The one-dimensional soft-Coulomb model of [H–He–H]²⁺

Two electrons on a continuous line repel by w(r) = 1/√(r² + 1), in atomic units. Fixed nuclei of charges 1, 2 and 1 at x = −2.5, 0 and 2.5 attract each with v(x) = −1/√((x + 2.5)² + 1) − 2/√(x² + 1) − 1/√((x − 2.5)² + 1). E is the lowest singlet, and E′ the second singlet. Nuclear repulsion is not included.

Bounds, including those on v and orbital energies, are rounded outwards (lower ones down, upper ones up). Gaps come from the printed numbers.

Cutting the line at ±9 with Neumann conditions can only lower E, and v ≥ −0.460 outside. With one or two electrons out there, their repulsion dropped and the rest bounded as below, the energy is at least −2.291 − 0.460 = −2.751 or −2 × 0.460 = −0.920. So a lower bound for |x| < 9 holds on the whole line, up to −2.751.

At the nuclei, v(0) = −1/√7.25 − 2 − 1/√7.25 = −2.743 and v(2.5) = −1/√26 − 2/√7.25 − 1 = −1.939. Inside the cuts, orbitals 1 to 5 have energies of at least −2.291, −1.750, −1.444, −1.051, −0.769. Dropping w gives E ≥ −2 × 2.291 = −4.582.

A preliminary trial state gives E ≤ −3.9. Bazley's inequality w ≥ P[P(w + c)⁻¹P]⁻¹P − c holds for any projection P and shift c > 0. If P keeps the orbital products with energy under the cutoff −3.9 + c, all others stay at or above −3.9, and a finite matrix gives the bound. For the orbitals (1,1) alone, ⟨w⟩ ≈ 0.726 would become 1/1.229 − 0.15 ≈ 0.664 at c = 0.15. The cutoff −3.75 keeps (1,1) and (1,2), where 1/(w + 0.15) ≈ [[1.229, 0], [0, 1.413]]. From unrounded entries and orbital energies, H becomes [[−3.9182, 0], [0, −3.4831]], which gives −3.919. The best trial state's main configurations in the first eight orbitals have these uncertified weights.
orbitals | energy | in that matrix's lowest state | in the best trial state
(1,1) | −2 × 2.291 = −4.582 | 1.0000 | 0.9384
(1,3) | −2.291 − 1.444 = −3.735 | left out | 0.0428
(2,2) | −2 × 1.750 = −3.500 | left out | 0.0162
(2,4) | −1.750 − 1.051 = −2.801 | left out | 0.0011
(1,5) | −2.291 − 0.769 = −3.060 | left out | 0.0004
(3,3) | −2 × 1.444 = −2.888 | left out | 0.0004
all others | – | under 0.0005 | 0.0007

Rayleigh–Ritz with walls at ±9 gives upper bounds, and gaps are relative to w's effect, 0.679.
c | cutoff | Neumann states | lower | upper | gap | time
0.15 | −3.75 | 2 | −3.919 | −3.856 | 9.3% | 80 ms
0.7 | −3.2 | 5 | −3.9060 | −3.8989 | 1.0% | 90 ms
1.5 | −2.4 | 15 | −3.9039 | −3.9018 | 0.31% | 90 ms
3 | −0.9 | 50 | −3.90335 | −3.90295 | 0.059% | 0.095 s
10 | 6.1 | 244 | −3.9032405 | −3.9032343 | 0.00091% | 0.21 s
So −3.9032405 ≤ E ≤ −3.9032343. Removing one electron leaves [H–He–H]³⁺ in [−2.29100, −2.29099], costing 1.6122343 to 1.6122505.

The same method encloses the other state.
state | bound without w (inside the cuts) | main orbitals and weight | lower | upper | minus E
second singlet | −4.041 | (1,2), 90% | −3.4776376 | −3.4776338 | [0.4255967, 0.4256067]

Moving the three nuclei gives:
spacings | nuclear repulsion | that plus E | E′ − E
1.5, 1.5 | 4w(1.5) + w(3) = 2.5350 | [−2.06729, −2.06728] | [0.65879, 0.65882]
2, 2 | 4w(2) + w(4) = 2.0314 | [−2.18877, −2.18876] | [0.52632, 0.52634]
2.5, 2.5 | 4w(2.5) + w(5) = 1.68167884 | [−2.2215617, −2.2215554] | [0.4255967, 0.4256067]
3, 3 | 4w(3) + w(6) = 1.4293 | [−2.21870, −2.21869] | [0.34744, 0.34746]
4, 4 | 4w(4) + w(8) = 1.0942 | [−2.19216, −2.19214] | [0.24603, 0.24605]
So along this path the total has a local minimum between (2, 2) and (3, 3).